The order of the levels of a model metal cluster of 92 electrons with a flat centre

In the continuum in three dimensions, H = −½∇² + V(r) in atomic units, with V(r) = −0.22/(1 + e^((r − 18)/1.6)). The parameters are round model values. A level's label starts with its number of radial nodes plus one. In what order do the bound levels come, as 92 spin-½ particles fill them, and how short a proof does each step have?

Bounds are rounded outwards (lower ones down, upper ones up), and each staircase's heights away from the curve that it bounds, sometimes with an extra margin. Gaps between levels come from the printed numbers.

At a fixed energy ε, the reduced radial function obeys w″ = Qw, with Q = ℓ(ℓ + 1)/r² + 2(V − ε). By Sturm's theorem its zeros count the sector's levels below ε, and raising Q can only remove zeros. So a staircase above Q can prove that one level is below ε, and a staircase below Q that the next is above. The table lists consecutive levels from a validated integration, leaving out the deepest, with the running number of states. It then gives the gap to the next level, between the middles of their intervals and relative to the lower one's binding energy, a separating ε, and the fewest steps found for the two staircases, with at most 60 each and round radii.

level | E between | states | gap | ε | steps
2s | −0.1563 and −0.1562 | 20 | 10% | −0.151 | 8 + 5
1f | −0.1400 and −0.1399 | 34 | 8.4% | −0.134 | 18 + 23
2p | −0.1282 and −0.1281 | 40 | 12% | −0.121 | 22 + 9
1g | −0.1131 and −0.1130 | 58 | 13% | −0.106 | 17 + 20
2d | −0.09803 and −0.09802 | 68 | 5.6% | – | none found
3s | −0.09256 and −0.09255 | 70 | 9.6% | −0.088 | 14 + 21
1h | −0.08368 and −0.08367 | 92 | 21% | −0.075 | 15 + 21
2f | −0.06651 and −0.06650 | 106 | 11% | – | none found
3p | −0.05897 and −0.05896 | 112 | 12% | – | none found
1i | −0.05214 and −0.05213 | 138 | – | – | –
In this model the 92 particles close the 1h shell, at least 0.0171 below 2f.

Two of these pairs of staircases are written out below. On a step of height ±k², let a be k times its length. Then y = w′/w becomes k(y + k tanh a)/(k + y tanh a) for +k², and k(y − k tan a)/(k + y tan a) for −k². w starts at zero, and the last step adds a zero if it's entered with y < −k. A wall is an infinitely high step, which starts w at zero or ends the count. Each row gives the radius where a step ends, its height (proved in interval arithmetic), a, the new y and the zeros so far. The proof itself uses unrounded a and y.

For 2p < −0.121, Q = 2/r² + 0.242 − 0.44/(1 + e^(0.625(r − 18))), and a staircase above Q must give at least two zeros:
r | height | a | y | zeros
0.89 | wall | – | ∞ | 0
1.65 | 2.327 | 1.159 | 1.858 | 0
2.3 | 0.537 | 0.4763 | 1.028 | 0
2.95 | 0.181 | 0.2765 | 0.6918 | 0
3.6 | 0.032 | 0.1163 | 0.4922 | 0
4.2 | −0.043 | 0.1244 | 0.3595 | 0
4.8 | −0.084 | 0.1739 | 0.2534 | 0
5.4 | −0.111 | 0.1999 | 0.1611 | 0
6 | −0.129 | 0.2155 | 0.07508 | 0
6.7 | −0.142 | 0.2638 | −0.02533 | 0
7.6 | −0.153 | 0.3520 | −0.1731 | 0
13.5 | −0.162 | 2.375 | 0.1518 | 1
14.5 | −0.144 | 0.3795 | 0.0004048 | 1
15 | −0.13 | 0.1803 | −0.06530 | 1
15.5 | −0.113 | 0.1681 | −0.1265 | 1
16 | −0.092 | 0.1517 | −0.1846 | 1
16.5 | −0.066 | 0.1285 | −0.2401 | 1
17 | −0.037 | 0.09618 | −0.2941 | 1
17.5 | −0.005 | 0.03536 | −0.3477 | 1
18.5 | 0.062 | 0.2490 | −0.4353 | 1
20 | 0.15 | 0.5809 | −0.5647 | 1
∞ | 0.244 | – | k ≈ 0.4940 | 2

For 1g > −0.121, Q = 20/r² + 0.242 − 0.44/(1 + e^(0.625(r − 18))), and a staircase below Q must give no zeros:
r | height | a | y | zeros
7.5 | 0.1581 | 2.982 | 0.3997 | 0
9.2 | 0.04 | 0.3400 | 0.2812 | 0
10.5 | −0.0126 | 0.1459 | 0.1935 | 0
11.5 | −0.0394 | 0.1985 | 0.1284 | 0
15.5 | −0.0635 | 1.008 | −0.1500 | 0
16.5 | −0.0386 | 0.1965 | −0.2229 | 0
17.5 | −0.0008 | 0.02828 | −0.2880 | 0
19 | 0.0532 | 0.3460 | −0.3613 | 0
∞ | 0.1439 | – | k ≈ 0.3793 | 0

For 1h < −0.075, Q = 30/r² + 0.15 − 0.44/(1 + e^(0.625(r − 18))), and a staircase above Q must give at least one zero:
r | height | a | y | zeros
6.3 | wall | – | ∞ | 0
8.3 | 0.467 | 1.367 | 0.7784 | 0
9.5 | 0.147 | 0.4601 | 0.5036 | 0
10.5 | 0.045 | 0.2121 | 0.3662 | 0
11.5 | −0.013 | 0.1140 | 0.2582 | 0
12.5 | −0.055 | 0.2345 | 0.1601 | 0
13.5 | −0.084 | 0.2898 | 0.06321 | 0
15 | −0.098 | 0.4696 | −0.08675 | 0
16 | −0.074 | 0.2720 | −0.1785 | 0
16.5 | −0.055 | 0.1173 | −0.2264 | 0
17 | −0.032 | 0.08944 | −0.2735 | 0
17.5 | −0.006 | 0.03873 | −0.3204 | 0
18.5 | 0.052 | 0.2280 | −0.3930 | 0
20 | 0.128 | 0.5367 | −0.4718 | 0
∞ | 0.193 | – | k ≈ 0.4393 | 1

For 2f > −0.075, Q = 12/r² + 0.15 − 0.44/(1 + e^(0.625(r − 18))), and a staircase below Q must give at most one zero:
r | height | a | y | zeros
4 | 0.46 | 2.713 | 0.6842 | 0
5 | 0.19 | 0.4359 | 0.5250 | 0
5.7 | 0.079 | 0.1967 | 0.4253 | 0
6.4 | 0.003 | 0.03834 | 0.3294 | 0
7 | −0.045 | 0.1273 | 0.2521 | 0
7.6 | −0.082 | 0.1718 | 0.1756 | 0
8.2 | −0.111 | 0.1999 | 0.09768 | 0
8.8 | −0.134 | 0.2196 | 0.01506 | 0
9.5 | −0.155 | 0.2756 | −0.09524 | 0
10.5 | −0.178 | 0.4219 | −0.3167 | 0
15 | −0.201 | 2.017 | 0.2502 | 1
15.5 | −0.179 | 0.2115 | 0.1414 | 1
16 | −0.164 | 0.2025 | 0.05438 | 1
16.5 | −0.146 | 0.1910 | −0.01900 | 1
17 | −0.123 | 0.1754 | −0.08192 | 1
17.5 | −0.096 | 0.1549 | −0.1359 | 1
18 | −0.065 | 0.1275 | −0.1810 | 1
18.5 | −0.033 | 0.09083 | −0.2172 | 1
19.5 | −0.001 | 0.03162 | −0.2788 | 1
21 | 0.057 | 0.3581 | −0.3286 | 1
∞ | 0.118 | – | k ≈ 0.3435 | 1